Spin-polarized electrons in a Landau level at ν = 4/9 with V₁, V₃, V₅ and V₇ repulsion: bounds in the thermodynamic limit

Spin-polarized electrons are restricted to a Landau level of the infinite plane, at filling ν = 4/9. Pairs of relative angular momentum m have the energies V₁ = 1, V₃ = 0.75, V₅ = 0.5 and V₇ = 0.25, and the others none. The magnetic length is 1. Bound e, the least energy per particle of a translation-invariant state.

Bounds are rounded outwards (lower ones down, upper ones up). Gaps come from the printed numbers.

Uniform Hartree–Fock has e₀ = 2ν Σ V_m = 20/9. Fourier components b_G of the local filling add Σ b_G² U(G)/(2ν), where U = 4 Σ V_m L_m(G²) exp(−G²/2) = (10 − 30 G² + 25 G⁴ − (29/3) G⁶ + (15/8) G⁸ − (23/120) G¹⁰ + (7/720) G¹² − (1/5040) G¹⁴) exp(−G²/2). These periodic states (the crystals are triangular), averaged over translations, bound e from above. Each shows its first shells with |b_G| > 0.002, with U at the unrounded G, and r collects the other shells and the rounding.
Stripes of wave number 1.05, G ≈ 1.05, 2.10, 3.15: e₀ + (9/8)·[2·0.313²·(−1.825) + 2·0.054²·(−1.170) + 2·0.092²·(−0.910) + r] ≤ 1.789, with r ≈ −0.0054.
Electron crystal, G ≈ 1.80, 3.11, 3.59: e₀ + (9/8)·[6·0.197²·(−0.956) + 6·0.045²·(−0.907) + 6·0.010²·(−0.801) + r] ≤ 1.958, with r ≈ −0.001.
Two-electron bubbles, G ≈ 1.27, 2.20, 2.54: e₀ + (9/8)·[6·0.177²·(−1.406) + 6·0.027²·(−1.163) + 6·0.055²·(−0.952) + r] ≤ 1.865, with r ≈ −0.031.
Three-electron bubbles, G ≈ 1.04, 1.80, 2.07: e₀ + (9/8)·[6·0.173²·(−1.825) + 6·0.036²·(−0.956) + 6·0.058²·(−1.164) + r] ≤ 1.787, with r ≈ −0.029.

The pair projector on m has the Fourier transform 4π L_m(q²) exp(−q²/2), with Laguerre's L_m. A positive-definite interaction costs at least its Hartree energy less its self-energy, which for that projector is ν − (−1)^m per particle. Pairs with even m don't occur, so their energies can be changed freely, and the others can be lowered. So use any pair energies w_m with w_m ≤ V_m for odd m and P(x) = Σ w_m L_m(x) ≥ 0 for x = q² ≥ 0. Then e ≥ −(5/9) Σ_even w_m + (13/9) Σ_odd w_m.
With w₀, …, w₄ = 1.882, 1, 0.77, 0.416, 0.209, Σ w_m L_m(x) = 4.277 − 4.624 x + 3.272 x²/2! − 1.252 x³/3! + 0.209 x⁴/4!. An exact root count shows P ≥ 0, with local minima of 0.00099 at q ≈ 1.51 and 0.0052 at q ≈ 3.11. So e ≥ (−5/9)·2.861 + (13/9)·1.416 ≥ 0.455.
With w₀, …, w₈ = 1.764, 1, 0.911, 0.75, 0.679, 0.5, 0.38, 0.224, 0.109, Σ w_m L_m(x) = 6.317 − 15.008 x + 25.691 x²/2! − 30.01 x³/3! + 24.349 x⁴/4! − 13.588 x⁵/5! + 5 x⁶/6! − 1.096 x⁷/7! + 0.109 x⁸/8!. An exact root count shows P ≥ 0, with local minima of 0.0010 at q ≈ 1.08, 0.0031 at q ≈ 2.27, 0.096 at q ≈ 3.36 and 9.3 at q ≈ 4.75. So e ≥ (−5/9)·3.843 + (13/9)·2.474 ≥ 1.438.

The table gives the best such bound, with w_m to six places, as more m are used, so its rows are separate certificates that can beat the more coarsely rounded working above. It also describes the dual optimum (uncertified): the rings where P = 0, which carry all its structure factor, and its pairs per particle in each channel, which would be 8/9 without correlations.
m ≤ | e ≥ | gap | first rings, q | pairs, m = 1, 3, … | time
0 | 0.000 | 411% | – | – | 8 ms
2 | 0.000 | 411% | – | – | 0.1 s
4 | 0.456 | 306% | 1.51, 3.11 | 0.46, 0 | 0.7 s
6 | 0.996 | 182% | 1.21, 2.59, 4.00 | 0.76, 0.32, 0 | 0.6 s
8 | 1.440 | 80% | 1.08, 2.27, 3.36 | 0.88, 0.32, 0.63, 0 | 0.6 s
12 | 1.442 | 79% | 1.08, 2.27, 3.36 | 0.88, 0.31, 0.66, 0 | 0.7 s
20 | 1.453 | 77% | 1.07, 2.26, 3.33 | 0.90, 0.28, 0.69, 0 | 0.6 s
32 | 1.460 | 75% | 1.07, 2.23, 3.31 | 0.86, 0.38, 0.62, 0 | 1 s
So 1.460 ≤ e ≤ 1.787, with the lower bound from the row m ≤ 32, whose own certificate isn't printed. Gaps are shares of e₀ − 1.787 ≈ 0.435, and include the trial state's error.

Other fillings, with m ≤ 20:
ν | e ≥ | e ≤ | best state tried
1/6 | 0.000 | 0.193 | electron crystal
1/4 | 0.284 | 0.683 | two-electron bubbles
1/3 | 0.765 | 1.134 | two-electron bubbles
2/5 | 1.178 | 1.534 | three-electron bubbles
1/2 | 1.797 | 2.108 | stripes of wave number 1.05